An electron and two charges in a hard spheroid

Let r₁ and r₂ be the distances from z = −1.5 and z = 1.5 on the axis. An electron is kept to r₁ + r₂ < 6, with ψ = 0 on the boundary and H = −½∇² + 1/r₁ − 2/r₂, in effective atomic units. Enclose E, the lowest level with L_z = 1, in the 3D continuum.

Bounds are rounded outwards (lower ones down, upper ones up), as are the least and greatest ratios before they are added. Gaps come from the printed numbers.

Removing the wall and the repulsion gives E ≥ −1/2.

With ξ, η = (r₁ ± r₂)/3 and ψ = (x + iy) f(ξ)g(η), 2r₁r₂(H − ε)ψ/ψ = α(ξ) + β(η), where
  αf = (1 − ξ²)f″ − 4ξf′ − (4.5εξ² + 3ξ)f,
  βg = (η² − 1)g″ + 4ηg′ + (4.5εη² − 9η)g.
For positive f and g that vanish at the wall, min α + min β ≥ 0 proves E ≥ ε, and max α + max β ≤ 0 proves E ≤ ε, since (H − ε)ψ/ψ then has one sign (Barta). Put ξ = 1 + t in f and η = 1 − 2t in g, with derivatives in t from now on. When a quotient's numerator and denominator are expanded in t^j(1 − t)^(n − j), it is a weighted mean of the ratios of their coefficients.

At ε = 0.51:
  αf = −(2t + t²)f″ − (4 + 4t)f′ − (5.295 + 7.59t + 2.295t²)f, and a finite α needs f″(1) = −(8/3)f′(1),
  f = (1 − t)(63 − 58t + 18t² − 2t³) = 63 − 121t + 76t² − 20t³ + 2t⁴,
  α = (150.415 − 115.06t − 23.675t² + 63.08t³ − 26.13t⁴ + 4.59t⁵)/(63 − 58t + 18t² − 2t³),
  with ratios 150.415/63 ≈ 2.3875, 637.015/257 ≈ 2.4787, 1020.235/416 ≈ 2.4525, 805.845/334 ≈ 2.4127, 320.84/133 ≈ 2.4123, 53.22/21 ≈ 2.5343.
  βg = −(t − t²)g″ − (2 − 4t)g′ − (6.705 − 8.82t − 9.18t²)g,
  g = 35 − 76t + 56t² − 14t³,
  β = (−82.675 + 178.28t + 3.5t² − 361.89t³ + 390.6t⁴ − 128.52t⁵)/(35 − 76t + 56t² − 14t³),
  with ratios −82.675/35 ≈ −2.3621, −235.095/99 ≈ −2.3747, −110.13/102 ≈ −1.0797, −108.46/48 ≈ −2.2596, −22.935/11 ≈ −2.0850, −0.705/1 ≈ −0.7050.
Since 2.387 − 2.375 > 0, E ≥ 0.51.

At ε = 0.59:
  αf = −(2t + t²)f″ − (4 + 4t)f′ − (5.655 + 8.31t + 2.655t²)f,
  f = (1 − t)(26 − 22t + 5t²) = 26 − 48t + 27t² − 5t³,
  α = (44.97 − 31.65t − 4.485t² + 16.86t³ − 13.275t⁴)/(26 − 22t + 5t²),
  with ratios 44.97/26 ≈ 1.730, 148.23/82 ≈ 1.808, 170.385/95 ≈ 1.794, 92.82/48 ≈ 1.934, 12.42/9 ≈ 1.380.
  βg = −(t − t²)g″ − (2 − 4t)g′ − (6.345 − 7.38t − 10.62t²)g,
  g = 42 − 92t + 63t² − 3t³ − 13t⁴ + 4t⁵,
  β = (−82.49 + 147.7t + 33.345t² − 287.065t³ + 245.405t⁴ + 6.82t⁵ − 108.54t⁶ + 42.48t⁷)/(42 − 92t + 63t² − 3t³ − 13t⁴ + 4t⁵),
  with ratios −82.49/42 ≈ −1.964, −429.73/202 ≈ −2.127, −812.745/393 ≈ −2.068, −791.99/402 ≈ −1.970, −502.555/235 ≈ −2.139, −162.695/79 ≈ −2.059, −31.45/14 ≈ −2.246, −2.345/1 ≈ −2.345.
Since 1.94 − 1.96 < 0, E ≤ 0.59.

Polynomials fitted to flatten α and β do better, and are checked exactly. Numerical solutions guide the fits and each ε. The ranges are taken at ε ≈ E, and gaps are relative to the rise 1.05 above the free level for charge 2. Degree 2 gave no enclosure.
degree | range of α | range of β | lower | upper | relative gap | seconds
3 | 0.34 | 0.10 | 0.46 | 0.59 | 0.12 | 0.2
4 | 0.024 | 0.10 | 0.539 | 0.560 | 0.020 | 0.1
6 | 0.0021 | 8.4e-4 | 0.55002 | 0.55047 | 4.3e-4 | 0.1
8 | 3.0e-5 | 1.8e-6 | 0.5502467 | 0.5502516 | 4.7e-6 | 0.2
11 | 5.5e-8 | 3.8e-9 | 0.5502491334 | 0.5502491425 | 8.7e-9 | 0.2
α and β approach the separation constants 2.106 and −2.106 (uncertified).

Varying the wall's ξ:
wall's ξ | lower | upper
1.7 | 1.29052 | 1.29053
2 | 0.55024 | 0.55025
2.4 | 0.13531 | 0.13532
2.8 | −0.04502 | −0.04501